10 to 200 bosons with a Gaussian well with a core in one dimension

N identical bosons move in the one-dimensional continuum at zero total momentum, with H = Σpᵢ²/2m + Σv(rᵢⱼ) and
v(r) = 15 exp(−(r/0.3)²) − 10 exp(−r²).
Units are ħ = m = 1. Bound ε, the ground-state energy divided by the number of pairs N(N − 1)/2, for N = 10, 16, 50 and 200.

Bounds are rounded outwards (lower ones down, upper ones up), as are the terms that add up to them. Percentages come from the printed numbers.

H is the sum over pairs of h = ap² + v with a = 2/N, so ε is at least h's lowest level (Hall–Post). Averaging over triples or quadruples instead needs the ground state of three or four bosons with ħ²/m = 3a/2 or 2a, which Temple's inequality can enclose. A real state also has a structure factor S(q) = 1 + (N − 1)⟨exp(iq·r)⟩ ≥ 0, which the pair problem ignores. Any φ with a positive Fourier transform makes use of it: Σφ(rᵢⱼ) ≥ −Nφ(0)/2, so ε is at least the lowest level of h − φ, less φ(0)/(N − 1). For φ = Σc exp(−(r/b)²) the condition is Σcb exp(−b²q²/4) > 0, which is checked for all q. Where S is negative, φ is fitted with up to two, four and six Gaussians, and a fit is shown only if it closes a further 1% of the gap. From above, a Gaussian in which r has variance s gives ε ≤ a/4s + 15/√(1 + 2s/0.3²) − 10/√(1 + 2s), and a Hartree state puts every particle in one even orbital of freer shape.

N = 10. At a = 0.2, ε ≥ −4.48. Three bosons could give at most −11.29/3, but no gain was certified. Four bosons could give at most −20.70/6, but no gain was certified. The lowest level of h has S(4.44) ≈ −4.07, which no real state can have. With φ = 13.9 exp(−(r/0.45)²) − 9.9 exp(−(r/0.63)²), ε ≥ −3.73 − 4/9 ≥ −4.18 (0.2 s). With φ = 34.3 exp(−(r/0.54)²) − 47.5 exp(−(r/0.77)²) + 21.9 exp(−(r/1.1)²) − 4 exp(−(r/1.5)²), ε ≥ −3.13 − 4.7/9 ≥ −3.66 (0.5 s). At s = 0.649, ε ≤ 0.08 − 2.77 = −2.69, and the Hartree state gives −2.73.

N = 16. At a = 0.125, ε ≥ −4.89. Three bosons could give at most −12.18/3, but no gain was certified. Four bosons could give at most −21.96/6, but no gain was certified. The lowest level of h has S(4.65) ≈ −8.59, which no real state can have. With φ = 19.8 exp(−(r/0.43)²) − 14.1 exp(−(r/0.6)²), ε ≥ −3.76 − 5.7/15 ≥ −4.14 (0.2 s). With φ = 41.8 exp(−(r/0.51)²) − 59.4 exp(−(r/0.73)²) + 26.2 exp(−r²) − 2.7 exp(−(r/1.5)²), ε ≥ −3.11 − 5.9/15 ≥ −3.51 (0.8 s). At s = 0.632, ε ≤ 0.05 − 2.77 = −2.72, and the Hartree state gives −2.77.

N = 50. At a = 0.04, ε ≥ −5.69. Three bosons could give at most −14.19/3, but no gain was certified. Four bosons could give at most −24.86/6, but no gain was certified. The lowest level of h has S(5.14) ≈ −36.9, which no real state can have. With φ = 26.8 exp(−(r/0.39)²) − 19.3 exp(−(r/0.54)²), ε ≥ −3.65 − 7.5/49 ≥ −3.81 (0.5 s). With φ = 42.1 exp(−(r/0.46)²) − 51.9 exp(−(r/0.66)²) + 18.6 exp(−(r/0.93)²) − 1.8 exp(−(r/1.3)²), ε ≥ −3.16 − 7/49 ≥ −3.31 (1.1 s). At s = 0.612, ε ≤ 0.02 − 2.77 = −2.75, and the Hartree state gives −2.81.

N = 200. At a = 0.01, ε ≥ −6.27. The lowest level of h has S(5.55) ≈ −173, which no real state can have. With φ = 30.2 exp(−(r/0.36)²) − 21.7 exp(−(r/0.5)²), ε ≥ −3.54 − 8.5/199 ≥ −3.59 (0.8 s). With φ = 12.4 exp(−(r/0.33)²) + 17.2 exp(−(r/0.47)²) − 29.7 exp(−(r/0.66)²) + 8 exp(−(r/0.94)²), ε ≥ −3.27 − 7.9/199 ≥ −3.31 (1.2 s). With six Gaussians, ε ≥ −3.15 − 8.1/199 ≥ −3.20 (2.0 s). At s = 0.605, ε ≤ 0.01 − 2.77 = −2.76, and the Hartree state gives −2.83.

Summary. The Hall–Post gap runs up to the Hartree bound, so it includes that state's own error. It is relative to the Hartree state's binding energy, and the next column gives the share of it that this step closes.
N | Hall–Post gap | φ | energy per particle
10 | 64% | 47% | [−16.47, −12.28]
16 | 77% | 65% | [−26.33, −20.77]
50 | 102% | 83% | [−81.10, −68.84]
200 | 122% | 89% | [−318.4, −281.5]